A two-dimensional exciton with Rashba coupling in both bands

In effective atomic units, H = ½p² + ½(σ_xp_y − σ_yp_x) + 0.4(τ_xp_y − τ_yp_x) − 1/r describes the relative motion at zero total momentum, with Pauli matrices σ and τ for the two carriers and no exchange. Enclose E, the lowest level with J_z = L_z + (σ_z + τ_z)/2 = 0 and even parity under x → −x combined with σ_xτ_x, in the 2D continuum.

Bounds are rounded outwards (lower ones down, upper ones up), and each ε up to which W ≥ 0 is proved is rounded down. Gaps and percentages come from the printed numbers.

The mirror parity makes the two helicities equal, so the couplings add. Without the attraction, H₀ has in this sector the lowest band ½p² − √((0.9p_y)² + (0.9p_x)²). Its minimum is at |p| = 0.9, where the energy is E₀ = −0.9²/2 = −0.405. Below, a label (m, spin) stands for its normalized projection on the mirror sector, so that m = 0 with ↑↓ has the spinor (|↑↓⟩ + |↓↑⟩)/√2.

Absorbing the coupling into a matrix gauge field costs at most (0.81 + 0.81)/2, so the diamagnetic inequality gives E ≥ −2 − 0.81 = −2.81. Giving 0.34p² to the attraction puts its lowest level in this sector, n = 1/2, at −2/0.68. Then the band of H₀ − 0.34p² starts at −0.9²/0.64 = −81/64. Together, E ≥ −4.207. From above, the trial function e^(−λr) with n, m, spin = 1/2, 0, ↑↓ has ⟨H⟩ = 0.5λ² − 2λ, and λ = 2 gives E ≤ −2.

To prove E ≥ ε, show that H − ε has no negative eigenvalue. For a share t of the kinetic energy, write H − ε = [t(p² + λ²)/2 − 1/r] + W. The bracket is diagonal in the Sturmians, which are Coulomb functions with the common exponent λ and ⟨1/r⟩ = 1. Its entries are tλn − 1, with n = radial nodes + |m| + ½, so only the first few are negative. If W ≥ 0, then W ≥ WP(PWP)⁻¹PW for any projector P (Aronszajn), and with P on a few Sturmians that leaves a finite matrix. For one function φ, with w = ⟨s, Wφ⟩ on each Sturmian s, the determinant changes sign, so that one negative eigenvalue is lifted, if ⟨φ, Wφ⟩ + Σw²/(tλn − 1) < 0. Sturmians left out of a table have w = 0.

Take t = 0.59, λ = 2.5 and ε = −2.85. Then the band of H₀ − 0.295p² starts at −0.9²/0.82 = −81/82. That is at least ε + tλ²/2 = −1.00625, so W ≥ 0. For the single Sturmian φ with n, m, spin = 1/2, 0, ↑↓,
  Wφ = [0.5125/r − 0.275 + ½(σ_xp_y − σ_yp_x) + 0.4(τ_xp_y − τ_yp_x)]φ.
The table has each operator's element between s and φ at λ = 1. By scaling, w is their sum with the weights −0.275/2.5 = −0.11, 0.5 and 0.4, plus 0.5125 for s = φ.
s (n, m, spin) | overlap | σ_xp_y − σ_yp_x | τ_xp_y − τ_yp_x | w | tλn − 1 | w²/(tλn − 1)
1/2, 0, ↑↓ | 1/2 | 0 | 0 | 0.4575 | −0.2625 | −0.7974
3/2, 0, ↑↓ | −1/2 | 0 | 0 | 0.05500 | 1.2125 | 0.0025
3/2, 1, ↓↓ | 0 | √2/2 | √2/2 | 0.6364 | 1.2125 | 0.3340
The last column and ⟨φ, Wφ⟩ = 0.4575 add up to −0.0034 < 0. That lifts the bracket's only negative entry, so E ≥ −2.85.

A mixture φ = Σ c·s does better, at t = 0.73, λ = 1.8 and ε = −2.74. Then the band of H₀ − 0.365p² starts at −0.9²/0.54 = −1.5. That covers ε + tλ²/2 = −1.5574. With ⟨X⟩ for ⟨s, Xφ⟩ at λ = 1.8,
  w = ⟨s, Wφ⟩ = 0.486·n·c + 1.12⟨1⟩ + 0.5⟨σ_xp_y − σ_yp_x⟩ + 0.4⟨τ_xp_y − τ_yp_x⟩.
s (n, m, spin) | c | ⟨1⟩ | ⟨σ_xp_y − σ_yp_x⟩ | ⟨τ_xp_y − τ_yp_x⟩ | w | tλn − 1 | w²/(tλn − 1)
1/2, 0, ↑↓ | 20 | 4.722 | −3.536 | −3.536 | 6.966 | −0.343 | −141.5
3/2, 0, ↑↓ | 3 | −3.056 | −1.225 | −1.225 | −2.338 | 0.971 | 5.629
3/2, 1, ↓↓ | −5 | −3.6855 | 14.142 | 14.142 | 4.955 | 0.971 | 25.29
5/2, 0, ↑↓ | 0 | −1.667 | 3.536 | 3.536 | 1.315 | 2.285 | 0.76
5/2, 1, ↓↓ | −1 | 1.017 | 3.674 | 3.674 | 3.231 | 2.285 | 4.569
7/2, 0, ↑↓ | 0 | 0 | 1.225 | 1.225 | 1.103 | 3.599 | 0.34
7/2, 1, ↓↓ | 0 | 0.7857 | 0 | 0 | 0.8800 | 3.599 | 0.22
Here Σ cw = 104.3 and the last column sums to −104.7. Their total is negative, so E ≥ −2.74.

Now P takes all Sturmians with n ≤ N. The upper bound is Rayleigh–Ritz's in the same shells, with its own λ, and both are checked in interval arithmetic.
N | functions | λ | t | lower | upper | gap/binding | seconds, given λ
1/2 | 1 | 2.4 | 0.617 | −2.84 | −2.00 | 0.36 | 0.009
3/2 | 3 | 2.3 | 0.62 | −2.7355 | −2.703 | 0.014 | 0.007
5/2 | 5 | 2.3 | 0.623 | −2.72801 | −2.7258 | 9.5e-4 | 0.009
9/2 | 9 | 2.3 | 0.623 | −2.72763418 | −2.7276291 | 2.2e-6 | 0.009
13/2 | 13 | 2.3 | 0.62 | −2.727633296 | −2.727633284 | 5.2e-9 | 0.007
The binding energy obeys 2.322633284 ≤ E₀ − E ≤ 2.322633296, and relative gaps use its lower end. The earlier lower bounds fall short of the best upper one by 3.5% (diamagnetic inequality), 64% (shared kinetic energy), 5.3% (one-function projection) and 0.53% (mixture).

Perturbation theory from −2 adds −0.81 (|m| = 1) at second order. Its total, −2.8100, is below the best lower bound by 3.5% of the binding energy.

At N = 5/2 and λ = 2.3, a small t leaves more Sturmians with tλn < 1, and a large t makes W ≥ 0 fail sooner:
t | 1/(tλ) | W ≥ 0 is proved up to ε = | lower
0.06 | 7.25 | −0.590 | none found
0.2 | 2.17 | −1.036 | −2.744
0.3 | 1.45 | −1.373 | −2.7333
0.623 | 0.698 | −2.723 | −2.72801
0.81 | 0.537 | −4.275 | −4.28

The best Ritz function's moments (uncertified), with the first trial's in brackets, are ⟨1/r⟩ ≈ 4.11 (4.00), ⟨r⟩ ≈ 0.479 (0.500), ⟨σ_xp_y − σ_yp_x⟩ ≈ −1.49 (0), ⟨τ_xp_y − τ_yp_x⟩ ≈ −1.49 (0) and ⟨σ·τ⟩ ≈ 1.00 (1.00). The weights of abs(m) = 0 and 1 are 0.8280 and 0.1720.

Varying a factor on the coupling:
factor | E₀ | binding at least | at most
0.3 | −0.03645 | 2.0354 | 2.0355
0.7 | −0.1985 | 2.1748 | 2.1749
1 | −0.405 | 2.3226 | 2.3227
1.4 | −0.7938 | 2.5475 | 2.5476

The sector's lowest level of H + g(σ_xp_y − σ_yp_x) is concave in g, and its slope is the mean ⟨σ_xp_y − σ_yp_x⟩. So the chords between lower bounds at ±g and E ≤ −2.727633284 enclose that mean.
g | lower at g | lower at −g | mean ≥ | ≤
0.1 | −2.882854403 | −2.584971778 | −1.56 | −1.42
0.01 | −2.742600593 | −2.712791498 | −1.497 | −1.484
0.002 | −2.730616736 | −2.724654876 | −1.4918 | −1.4892